Error bounds on the N4–C5 spin correlation in 1,4-dihydropyrrolo[3,2-b]pyrrole

1,4-Dihydropyrrolo[3,2-b]pyrrole, C₆H₆N₂, has the SMILES c1cc2[nH]ccc2[nH]1, whose order numbers its heavy atoms. It is held planar, with these (y, z) in Å and their images under (y, z) → (−y, −z): C1 (−0.04, −2.13), C2 (1.12, −1.38), C3 (0.70, −0.02), N4 (1.14, 1.29). Hydrogens lie on the outer bisectors, with C–H = 1.09 Å and N–H = 1.01 Å. Ĥ is the Coulomb Hamiltonian of 10 π electrons (46 more are frozen) in 8 orbitals: π₁² π₂² π₃² π₄² π₅² of Hartree–Fock (RHF) in cc-pVDZ, and the 3 virtual π combinations closest to the STO-3G space. Its rounded integrals define a finite-basis problem, not the continuum one. Energies are in mEh, with totals counted from E(RHF) = −339.580 Eh. The Fock levels are π₁ −586 (20% each on N4 and N8), π₂ −509 (34% each on N4 and N8), π₃ −366 (26% each on C2 and C6), π₄ −299 (24% each on N4 and N8), π₅ −250 (25% each on C1 and C5), π₆ 263 (26% each on C1 and C5), π₇ 365 (20% each on C2 and C6) and π₈ 408 (33% each on C3 and C7). Percentages are uncertified weights of orbitals on atoms and, below, of vectors in excitations i → a of the RHF determinant (only the largest are listed).

ψ is the lowest of 600 ¹Ag states (in C₂h), and A is the N4–C5 spin correlation, the scalar product of the π spins on the two atoms, averaged over its C₂h images. Operators are projected on these states. Atomic orbitals are the valence STO-3G functions, projected on the active orbitals and Löwdin-orthogonalized. Enclose ⟨A⟩ in ψ from the means E, a and standard deviations σ, Δ of Ĥ, A in trial states φ: configuration interaction truncated by excitation rank. A sharp floor under the second level may be used. Bounds are rounded outwards. Widths are taken from the printed bounds; other table entries, intermediate steps and diagnostics use unrounded values.

As an exception, ratios quoted in the text come from the printed numbers. Bounds on sin θ and the margin after ± are rounded up, and the worst-case cos θ down.

On the ¹Ag states, verified factorizations give A₋ = −0.75 ≤ A ≤ A₊ = 0.25. The determinant's Δ² = 0.176² is 12% π₁ π₂ → π₆ π₇, 9.1% π₃ → π₆ and 8.8% π₄ → π₇, and its σ² = 245² is 9.4% π₄ π₅ → π₆ π₈, 8.6% π₃ π₅ → π₆ π₇ and 6.4% π₅² → π₆². The second ¹Ag level (34% π₅ → π₇), rounded down, is β = 254. A verified Cholesky factorization of Ĥ − β plus a rank-one term proves that only ψ lies below it (this step needs the whole matrix, and is not timed below).

Write ψ = φ cos θ + χ sin θ, with χ ⊥ φ. Any admixture of levels above β adds to the spread of φ's energy, so (Temple, Eckart) tan θ ≤ σ/(β − E), which for CISD is 73.91/(254 + 65.6): at worst, sin θ = 0.2254 and cos θ = 0.9742. If B ⪰ 0 has mean b in φ, Cauchy–Schwarz gives ⟨B⟩ ≥ ⟨ψ|B|φ⟩²/b ≥ (b cos θ − Δ sin θ)²/b for a positive bracket (Weinhold). Here a = −0.094 and Δ = 0.1852. For B = A + 0.75 the bracket is 0.656×0.9742 − 0.1852×0.2254 = 0.597, so ⟨A⟩ ≥ −0.75 + 0.597²/0.656 ≈ −0.21. For B = 0.25 − A the bracket is 0.344×0.9742 − 0.1852×0.2254 = 0.293, so ⟨A⟩ ≤ 0.25 − 0.293²/0.344 ≈ 0.00. Without Δ, the bound a ± (A₊ − A₋) sin θ = −0.094 ± 0.226 is 2.2 times as wide.

The same steps for each trial state, with the milliseconds taken to find it, give:
φ | dimension | ms | E | σ | a | Δ | sin θ ≤ | lower | upper
RHF | 1 | <0.1 | 0.0 | 245 | −0.084 | 0.176 | 0.694 | −0.56 | 0.21
CISD | 72 | 0.4 | −65.6 | 73.9 | −0.094 | 0.185 | 0.226 | −0.21 | 0.00
CISDT | 236 | 5 | −66.1 | 69.2 | −0.094 | 0.185 | 0.212 | −0.20 | 0.00
CISDTQ | 461 | 22 | −69.0 | 10.3 | −0.094 | 0.185 | 0.0319 | −0.107 | −0.081
CISDTQ5 | 572 | 31 | −69.0 | 8.73 | −0.094 | 0.185 | 0.0271 | −0.105 | −0.083

Every interval contains the RHF value, −0.0844, so the direction of the correlation shift is not decided. ⟨A⟩ is negative, as CISDTQ is the first to prove. The width at CISDTQ5 is 2.3 times 0.00948, the distance from RHF's −0.08442 to the uncertified true −0.09390.

Diagonalization (uncertified) gives E₀ = −69.05 and ⟨A⟩ = −0.0939, and locates the slack. For some of the trial states, the table compares the bound on sin θ that an exact E₀ would allow with the true value, and then shows what the error χ is made of and how much it changes ⟨A⟩:
φ | E − E₀ | Eckart's √((E − E₀)/(β − E₀)) | true sin θ | χ | unsigned cosine of χ and (A − a)φ | linear term, sin 2θ ⟨χ, Aφ⟩ | ⟨A⟩ − a
CISD | 3.5 | 0.11 | 0.050 | 72% quadruples | 0.0042 | −7.8×10⁻⁵ | 2.7×10⁻⁵
CISDT | 2.9 | 0.096 | 0.045 | 91% quadruples | 0.00045 | 7.5×10⁻⁶ | 0.00011
CISDTQ | 0.043 | 0.012 | 0.0043 | 63% 6-fold excitations | 0.0073 | 1.2×10⁻⁵ | 1.3×10⁻⁵
CISDTQ5 | 0.030 | 0.0096 | 0.0035 | 98% 6-fold excitations | 0.0086 | 1.1×10⁻⁵ | 1.2×10⁻⁵

At CISDT, the bound on sin θ is 4.7 times the truth: it allows for an error only 323 above E₀, while the root-mean-square excitation is 1540. For CISDT, (A − a)φ is 63% doubles and χ mainly quadruples, and taking the two as parallel overstates the linear term 2200-fold.

With CISDTQ5's sin θ ≤ 0.0271, the same quantity at some other places (* averaged over equivalent places) is bounded too:
place | range | RHF | a | Δ | lower | upper
C1–C2* | [−0.75, 0.25] | −0.232 | −0.317 | 0.268 | −0.332 | −0.302
C2–C3* | [−0.75, 0.25] | −0.092 | −0.127 | 0.243 | −0.141 | −0.113
C3–N4* | [−0.75, 0.25] | −0.067 | −0.077 | 0.174 | −0.087 | −0.066
C3–C7 | [−0.75, 0.25] | −0.16 | −0.220 | 0.369 | −0.240 | −0.199
C1–C3* | [−0.75, 0.25] | −0.005 | 0.024 | 0.173 | 0.013 | 0.033
C1–N4* | [−0.75, 0.25] | −0.002 | 0.002 | 0.138 | −0.006 | 0.010
C1–C5 | [−0.75, 0.25] | −0.017 | −0.038 | 0.302 | −0.055 | −0.021

This proves the order C1–C2 < C3–C7 < C2–C3 < {N4–C5, C3–N4} < C1–C5 < C1–N4 < C1–C3, whereas RHF puts C1–N4 above C1–C3.